Weighted cluster bounds for the Hubbard model on a chain with triangles, pentagons and four sites per cell at n = 1

Spin-½ electrons move on an infinite one-dimensional lattice with sites A, B, C and D in each cell. Each cell's bonds, with the far end's cell offset in brackets, are of five types:
  α: A–C
  β: B–D
  γ: C–D, D–C(1)
  δ: B–B(1)
  ζ: C–C(1)
Coordination numbers are 1 for A, 3 for B and D, and 5 for C.

  H = −Σ_bonds t T_ij + Σ_sites U d_i,

with T_ij = Σ_σ (c†_iσ c_jσ + h.c.), n_i = n_i↑ + n_i↓ and d_i = n_i↑ n_i↓. Here t = 1 and U = 10. There is n = 1 electron per site, and e is the ground-state energy per site. How well do clusters of 2 to 8 sites, and stars, bound e from below?

Bounds are rounded outwards (lower ones down, upper ones up), and levels are rounded down unless marked “about”. Unless stated otherwise, gaps and percentages come from the printed numbers.

Single bonds. Sharing each site's terms equally among its bonds writes H − μ Σ n_i, with μ = 5, as a sum of two-site operators h.
  α, 1 per cell (1 = A, 2 = C): h = −T_12 + 10 d_1 + 2 d_2 − 5 n_1 − n_2. With N = 0 to 4 electrons the lowest levels are 0, −3 − √5 ≥ −5.2361, −3 − √13 ≥ −6.6056, −3 − √5 ≥ −5.2361 and 0.
  β, 1 per cell (1 = B, 2 = D): h = −T_12 + (10/3)(d_1 + d_2) − (5/3)(n_1 + n_2). The levels are 0, −8/3, −5/3 − (1/3)√61 ≥ −4.2701, −8/3 and 0.
  γ, 2 per cell (1 = C, 2 = D): h = −T_12 + 2 d_1 + (10/3) d_2 − n_1 − (5/3) n_2. The levels are 0, −4/3 − (1/3)√10 ≥ −2.3875, −4/3 − (2/3)√13 ≥ −3.7371, −4/3 − (1/3)√10 ≥ −2.3875 and 0.
  δ, 1 per cell (1 = B, 2 = B): the same h as β.
  ζ, 1 per cell (1 = C, 2 = C): h = −T_12 + 2(d_1 + d_2) − (n_1 + n_2). The levels are 0, −2, −1 − √5 ≥ −3.2361, −2 and 0.
A cell has ⟨Σ n_i⟩ = 4, so e ≥ [−6.6056 − 4.2701 + 2 × (−3.7371) − 4.2701 − 3.2361 + 5 × 4]/4 ≥ −1.4641.

Stars. Give each site its own terms, with μ = 5, and half of each of its bonds. Its neighbours then enter through a single orbital 2, with hopping ½√(Σt²).
  A: Σt² = 1², so h = −0.5 T_12 + 10 d_1 − 5 n_1, with lowest level −2.5 − 0.5√29 ≥ −5.1926 at N = 2.
  B: Σt² = 3 × 1², so h = −√0.75 T_12 + 10 d_1 − 5 n_1, with lowest level −2.5 − 0.5√37 ≥ −5.5414 at N = 2.
  C: Σt² = 5 × 1², so h = −√1.25 T_12 + 10 d_1 − 5 n_1, with lowest level −2.5 − 1.5√5 ≥ −5.8542 at N = 2.
  D: Σt² = 3 × 1², so h = −√0.75 T_12 + 10 d_1 − 5 n_1, with lowest level −2.5 − 0.5√37 ≥ −5.5414 at N = 2.
So e ≥ [−5.1926 − 5.5414 − 5.8542 − 5.5414 + 5 × 4]/4 = −0.5324.

Upper bounds come from trial states. Uncorrelated sites, filled at random so as to minimize just the on-site terms, have energy 0. A Hartree–Fock state (local spins up to 0.49, a net spin of 0.06 per site) gives e ≤ −0.2477. Matrix-product states of bond dimension 16, 40 and 100 give e ≤ −0.3017, −0.3189 and −0.3232. A gap is the distance from a lower bound to −0.3232, relative to the energy 0.3232 gained over the uncorrelated sites.

Anderson's clusters. Averaging a ground state over the lattice's symmetries keeps its energy and gives equivalent terms equal means. So if a cluster operator h has the same total coefficient, for each type of term, as one cell of H − μ Σ n_i, then 4e − 4μ = ⟨h⟩, which is at least the lowest level λ of h over all sectors of particle number and Sᶻ. Each bound has its own best μ, and a cluster's means refer to a mixture of the lowest states of h with the right density. Several clusters (I, II, …) may share h, and then their λ add. In equal sharing, each of them counts once for every symmetric copy that it has per cell. The table gives the lower bound on e when each total is shared equally, and when the shares are optimized. Sites are named by position, so B1 is site B of cell 1.
row | sites | shape | bonds | largest sector | equal weights | optimized | gap | seconds
(a) | C0 D0 C1; B0 D0 B1; A0 C0 D0 | triangle; path; path | 2γ 1ζ; 1β 1δ; 1α 1γ | 9 | −0.8384 | −0.6720 | 108% | 0.1
(b) | A0 C0 D0; B0 D0 B1; A0 C0 C1 | path; path; path | 1α 1γ; 1β 1δ; 1α 1ζ | 9 | −1.1327 | −1.0391 | 222% | 0.1
(c) | B0 C0 D0 C1; A0 C0 D0 C1; B0 D0 B1 C1 | triangle, one dangling site; triangle, one dangling site; path | 1β 2γ 1ζ; 1α 2γ 1ζ; 1β 1γ 1δ | 36 | −0.7294 | −0.5635 | 74% | 0.4
(d) | B0 C0 D0 C1; B0 B1 D1 B2; A0 C0 A1 C1 | triangle, one dangling site; star; path | 1β 2γ 1ζ; 1β 2δ; 2α 1ζ | 36 | −0.6736 | −0.5302 | 64% | 0.3
(e) | A0 B0 C0 D0 C1; B0 D0 B1 C1 D1 | triangle, two dangling sites; 5-ring | 1α 1β 2γ 1ζ; 2β 2γ 1δ | 100 | −0.7152 | −0.5262 | 63% | 0.3
(f) | A0 B0 C0 D0 C1; B0 C0 D0 B1 C1 | triangle, two dangling sites; triangle, two dangling sites | 1α 1β 2γ 1ζ; 1β 2γ 1δ 1ζ | 100 | −0.6494 | −0.5310 | 64% | 0.3
(g) | B0 C0 D0 A1 B1 C1 | triangle, three dangling sites | 1α 1β 2γ 1δ 1ζ | 400 | −0.5559 | −0.5117 | 58% | 0.3
(h) | B0 C0 D0 A1 B1 C1 D1 | triangle, 5-ring, one dangling site | 1α 2β 3γ 1δ 1ζ | 1225 | −0.5327 | −0.4941 | 53% | 1
(i) | B0 A1 B1 C1 D1 B2 C2 | triangle, four dangling sites | 1α 1β 2γ 2δ 1ζ | 1225 | −0.5078 | −0.4373 | 35% | 0.8
(j) | B0 C0 D0 A1 B1 C1 D1 C2 | two triangles, 5-ring, one dangling site | 1α 2β 4γ 1δ 2ζ | 4900 | −0.5185 | −0.4281 | 32% | 7
With equal weights (e) and (j) each lose to some smaller cluster. Optimized, (h) with 7 sites beats every equal-weight row. At equal size, optimized (i) beats (h) despite having fewer bonds.

Number the sites as listed, from 1. Row (a) has bonds γ 12 23, ζ 13 in I, β 12, δ 13 in II and α 12, γ 23 in III. Its optimized weights, at μ = 4.83, round to
  h on I = −1.88(T_12 + T_23)/2 − T_13 + 9.6(d_1 + d_3)/2 + 5.1 d_2 − 4.76(n_1 + n_3)/2 − 1.8 n_2.
  h on II = −T_12 − T_13 + 10.51 d_1 − 0.51 d_3 + 4.9 d_2 − 5.1 n_1 + 0.27 n_3 − 3.03 n_2.
  h on III = −T_12 − 0.12 T_23 + 10 d_1 + 0.4 d_2 − 4.83 n_1 − 0.07 n_2.
With 0, 1, 2, … electrons the lowest levels are about 0.00, −4.14, −7.28, −7.589, −5.83, −2.41, 1.58 on I; 0.00, −5.65, −8.819, −8.816, −8.816, −6.65, −0.82 on II; 0.00, −5.03, −5.605, −5.603, −5.597, −4.77, 0.60 on III. The proved minima give e ≥ [−7.5889 − 8.8190 − 5.6051 + 4.83 × 4]/4 ≥ −0.6733. A separate certificate, not shown, has less rounded coefficients, and its own minima over all particle numbers give −0.6720.

Row (e) has bonds α 13, β 24, γ 34 45, ζ 35 in I and β 12 35, γ 24 45, δ 13 in II. Its optimized weights, at μ = 5.21, round to
  h on I = −T_13 − 0.21 T_24 − 1.11 T_34 − 0.72 T_45 − T_35 + 10 d_1 − 0.07 d_2 + 8.52 d_3 + 1.48 d_5 + 7.91 d_4 − 5.21 n_1 + 0.04 n_2 − 4.19 n_3 − 1.03 n_5 − 4.06 n_4.
  h on II = −0.79(T_12 + T_35)/2 − 0.17(T_24 + T_45)/2 − T_13 + 10.07(d_1 + d_3)/2 + 2.09(d_2 + d_5)/2 − 5.25(n_1 + n_3)/2 + 0.01 n_4 − 1.15(n_2 + n_5)/2.
The levels are about 0.00, −6.18, −11.34, −14.94, −15.675, −15.672, −15.664, −15.04, −11.67, −6.96, −1.06 on I; 0.00, −3.68, −6.10, −6.72, −7.272, −7.276, −7.276, −6.84, −6.30, −4.08, −0.62 on II. The proved minima give e ≥ [−15.6746 − 7.2762 + 5.21 × 4]/4 = −0.5277. A separate certificate with less rounded coefficients gives −0.5262.

Row (g) has bonds α 46, β 13, γ 23 36, δ 15, ζ 26. Its optimized weights, at μ = 4.43, round to
  h = −T_46 − T_13 − 0.77 T_23 − 1.23 T_36 − T_15 − T_26 + 10 d_4 + 9.4 d_1 + 0.6 d_5 + 0.89 d_2 + 9.11 d_6 + 10 d_3 − 4.43 n_4 − 4.45 n_1 + 0.02 n_5 − 0.31 n_2 − 4.12 n_6 − 4.43 n_3.
The levels are about 0.00, −6.33, −11.68, −16.00, −19.28, −19.765, −19.768, −19.01, −18.08, −13.83, −8.76, −2.54, 4.56. The proved minimum gives e ≥ [−19.7681 + 4.43 × 4]/4 ≥ −0.5121. A separate certificate with less rounded coefficients gives −0.5117.

Row (i) has bonds α 24, β 35, γ 45 57, δ 13 36, ζ 47. In its certificate, at μ = 4.77, h is the sum over rows of the coefficient times the average of the operators.
operators | equal share | mean at equal shares (uncertified) | optimized coefficient, rounded
T_ij on γ bonds, total −2:
  T_45 | 1/2 | 0.20 | −1.22
  T_57 | 1/2 | 0.66 | −0.78
d_i on B, total 10:
  d_1, d_6 | 2/3 | 0.02 | 0.41
  d_3 | 1/3 | 0.07 | 9.59
d_i on C, total 10:
  d_4 | 1/2 | 0.07 | 8.91
  d_7 | 1/2 | 0.04 | 1.09
n_i on B, total −4.77:
  n_1, n_6 | 2/3 | 1.00 | −0.04
  n_3 | 1/3 | 1.01 | −4.73
n_i on C, total −4.77:
  n_4 | 1/2 | 1.01 | −4.15
  n_7 | 1/2 | 0.97 | −0.62
The terms that leave no choice add −T_24 − T_35 − (T_13 + T_36)/2 − T_47 + 10 d_2 + 10 d_5 − 4.77 n_2 − 4.77 n_5.
The levels are about 0.00, −6.55, −12.13, −16.68, −20.17, −20.74, −20.827, −20.830, −20.66, −20.37, −19.69, −15.71, −10.90, −4.97, 1.84. The proved minimum gives e ≥ [−20.8298 + 4.77 × 4]/4 ≥ −0.4375. A separate certificate with less rounded coefficients gives −0.4373. Equal weights let ⟨T_57⟩ exceed ⟨T_45⟩ by 0.46, and the optimum brings both to about 0.36.

Reweighting (i) gains 0.0705, or 38% of its gap at equal weights. By the unrounded bounds of separate runs, reweighting only d_i gives 19% of that gain, only T_ij gives 15% and only n_i gives 2%. Reweighting all but d_i gives 15%, all but T_ij gives 68% and all but n_i gives 36%.

The gap 0.1141 of (i) splits among the terms of H by the difference of their uncertified means:
term | coefficient per site | mean in the bound | in the best trial state | part of the gap
T_ij on α bonds | −0.25 | 0.51734 | 0.64414 | −0.0317
T_ij on β bonds | −0.25 | 0.60331 | 0.64235 | −0.0098
T_ij on γ bonds | −0.5 | 0.35561 | 0.28711 | 0.0343
T_ij on δ bonds | −0.25 | 0.53998 | 0.33995 | 0.0500
T_ij on ζ bonds | −0.25 | 0.97978 | 0.31827 | 0.1654
d_i on A | 2.5 | 0.01522 | 0.01680 | 0.0040
d_i on B | 2.5 | 0.04340 | 0.03248 | −0.0273
d_i on C | 2.5 | 0.05838 | 0.04252 | −0.0397
d_i on D | 2.5 | 0.04326 | 0.03078 | −0.0312
These approximate parts add up to 0.1140.

Result: −0.4281 ≤ e ≤ −0.3232, a gap of 32%. The lower bound comes from row (j), by a separate certificate that is not shown. The best mean-field energy found, −0.2477, is too high by 0.0755 to 0.1804.